When does a Dirac level dive? Critical couplings of the softened and screened field 1/((r + 0.3)(1 + r)) in two dimensions

In the continuum in two dimensions (ħ = c = 1, unit mass), the radial Dirac equations are G′ + κG/r = (1 + E − V)F and F′ − κF/r = (1 − E + V)G. Here V = −ζf, with f = 1/((r + 0.3)(1 + r)). For κ = −1/2, 1/2 and −3/2, bound the ζ at which the lowest level reaches the lower continuum, E = −1. Errors are relative to that ζ.

Bounds are rounded outwards (lower ones down, upper ones up). Errors come from the printed numbers.

At E = −1, eliminating F leaves the form ∫[(G′ + κG/r)²/(ζf) + (2 − ζf)G²] dr, which is positive until the level dives. Completing the square with any y(r) gives ζ ≥ inf L, where L = (2 + y′ − 2κy/r)/((1 + y²)f). Setting the form to zero for a trial G, with averages in G², gives ζ ≤ (1 + √(1 + PK))/P, with P = ⟨f⟩ and K = ⟨(G′/G + κ/r)²/f⟩. From a simple start, and with coefficients from convex optimization, each step adds the term that does best and can be rounded and proved in interval arithmetic, with near ties going to the shorter formula. A few of the others, picked by rank, are compared with it, using unrounded and uncertified optima. The tables give L at a few radii, the lower bound's error, and the time to round and prove it. Errors are measured from the middle of a validated node count's interval.

Take κ = −1/2.
1. With y = 0.7, L = (2 + 0.7/r)/(1.49f) ≥ 2.2, tightest at r ≈ 0.22.
2. Adding ln(1 + 2r) removes 94% of the error. That gain would be 99% as large with r/(1 + r) and 41% with r/(0.1 + r). With y = 0.09 + 1.43 ln(1 + 2r), y′ + y/r = 0.09/r + 1.43(ln(1 + 2r)/r + 2/(1 + 2r)) and L ≥ 3.091, tightest at r ≈ 0.10 and 0.57.
3. Adding r/√(0.01 + r²) removes 54% of the error. That gain would be 95% as large with e^(−20r) and 33% with e^(−r). With y = 0.015 + 1.38 ln(1 + 2r) + 0.084r/√(0.01 + r²), y′ + y/r = 0.015/r + 1.38(ln(1 + 2r)/r + 2/(1 + 2r)) + 1.68(1 + 50r²)/(1 + 100r²)^(3/2) and L ≥ 3.122, tightest at r ≈ 0.037, 0.12 and 0.46.
4. Adding r/(1 + r²) removes 71% of the error. That gain would be 79% as large with r e^(−r) and 8.5% with 1/(0.1 + r). With y = 0.02 + 1.92 ln(1 + 2r) + 0.055r/√(0.01 + r²) − 0.798r/(1 + r²), y′ + y/r = 0.02/r + 1.92(ln(1 + 2r)/r + 2/(1 + 2r)) + 1.1(1 + 50r²)/(1 + 100r²)^(3/2) − 1.596/(1 + r²)² and L ≥ 3.1406, tightest at r ≈ 0.056, 0.33 and 1.2.
A node count gives 3.14819 < ζ < 3.14820.
step | L(0.02) | L(0.11) | L(0.26) | L(0.58) | L(1) | error | time
1 | 8.11 | 2.55 | 2.22 | 2.99 | 4.71 | 30% | 10 ms
2 | 3.852 | 3.092 | 3.125 | 3.091 | 3.192 | 1.8% | 50 ms
3 | 3.151 | 3.124 | 3.131 | 3.130 | 3.269 | 0.83% | 0.2 s
4 | 3.2120 | 3.1427 | 3.1422 | 3.1505 | 3.1460 | 0.24% | 0.2 s
G = √r e^(−2.8r) has P ≈ 1.37473 and K = ⟨2.8²/f⟩ = 7.492, so ζ ≤ 3.173 (0.79%).

Take κ = 1/2.
1. With y = −0.7, L = (2 + 0.7/r)/(1.49f) ≥ 2.2, tightest at r ≈ 0.22.
2. Adding 1/√r removes 90% of the error. That gain would be 94% as large with 1/(0.1 + r). With y = 1.2 − 0.88/√r, y′ − y/r = −1.2/r + 1.32/r^(3/2) and L ≥ 3.98, tightest at r ≈ 0.098 and 0.44.
3. Adding r/√(0.04 + r²) removes 59% of the error. That gain would be 91% as large with r e^(−2r). With y = 3 − 1.28/√r − 1.256r/√(0.04 + r²), y′ − y/r = −3/r + 1.92/r^(3/2) + 157r²/(1 + 25r²)^(3/2) and L ≥ 4.101, tightest at r ≈ 0.19 and 0.62.
A node count gives 4.1846 < ζ < 4.1847.
step | L(0.02) | L(0.1) | L(0.25) | L(0.56) | L(1) | error | time
1 | 8.11 | 2.66 | 2.21 | 2.93 | 4.71 | 47% | 10 ms
2 | 5.09 | 3.98 | 4.06 | 4.03 | 5.00 | 4.9% | 0.1 s
3 | 4.427 | 4.147 | 4.124 | 4.109 | 4.417 | 2.0% | 0.2 s
G = r^(3/2) e^(−4.3r) has P ≈ 1.03541 and K = ⟨(2/r − 4.3)²/f⟩ = 30821/3000 ≈ 10.2737, so ζ ≤ 4.261 (1.8%). G = r^(5/2) e^(−8.7√r) has P ≈ 0.990935 and K = ⟨(3/r − 4.35/√r)²/f⟩ ≈ 9.08897, so ζ ≤ 4.202 (0.41%).

Take κ = −3/2.
1. With y = 0.8, L = (2 + 2.4/r)/(1.64f) ≥ 4.73, tightest at r ≈ 0.34.
2. Adding ln(1 + r) removes 95% of the error. That gain would be 99.8% as large with e^(−r). With y = 0.16 + 2.165 ln(1 + r), y′ + 3y/r = 0.48/r + 2.165(3 ln(1 + r)/r + 1/(1 + r)) and L ≥ 5.562, tightest at r ≈ 0.21 and 0.80.
3. Adding r e^(−5r) removes 87% of the error. That gain would be 92% as large with e^(−10r). With y = 0.026 + 2.3626 ln(1 + r) + 1.093r e^(−5r), y′ + 3y/r = 0.078/r + 2.3626(3 ln(1 + r)/r + 1/(1 + r)) + 1.093(4 − 5r)e^(−5r) and L ≥ 5.5971, tightest at r ≈ 0.10, 0.30 and 0.94.
A node count gives 5.60218 < ζ < 5.60219.
step | L(0.08) | L(0.19) | L(0.36) | L(0.63) | L(1) | error | time
1 | 8.01 | 5.20 | 4.74 | 5.37 | 6.98 | 16% | 10 ms
2 | 6.027 | 5.565 | 5.590 | 5.572 | 5.580 | 0.72% | 60 ms
3 | 5.6018 | 5.6003 | 5.5983 | 5.6053 | 5.5979 | 0.091% | 0.2 s
G = r^(3/2) e^(−4.8r) has P ≈ 1.12557 and K = ⟨4.8²/f⟩ = 24.392, so ζ ≤ 5.628 (0.46%). G = r^(5/2) e^(−9.3√r) has P ≈ 1.09703 and K = ⟨(1/r − 4.65/√r)²/f⟩ ≈ 23.3053, so ζ ≤ 5.6100 (0.14%).

The local and trial bounds alone prove that κ = −1/2 dives before κ = 1/2, and prove that κ = 1/2 dives before κ = −3/2.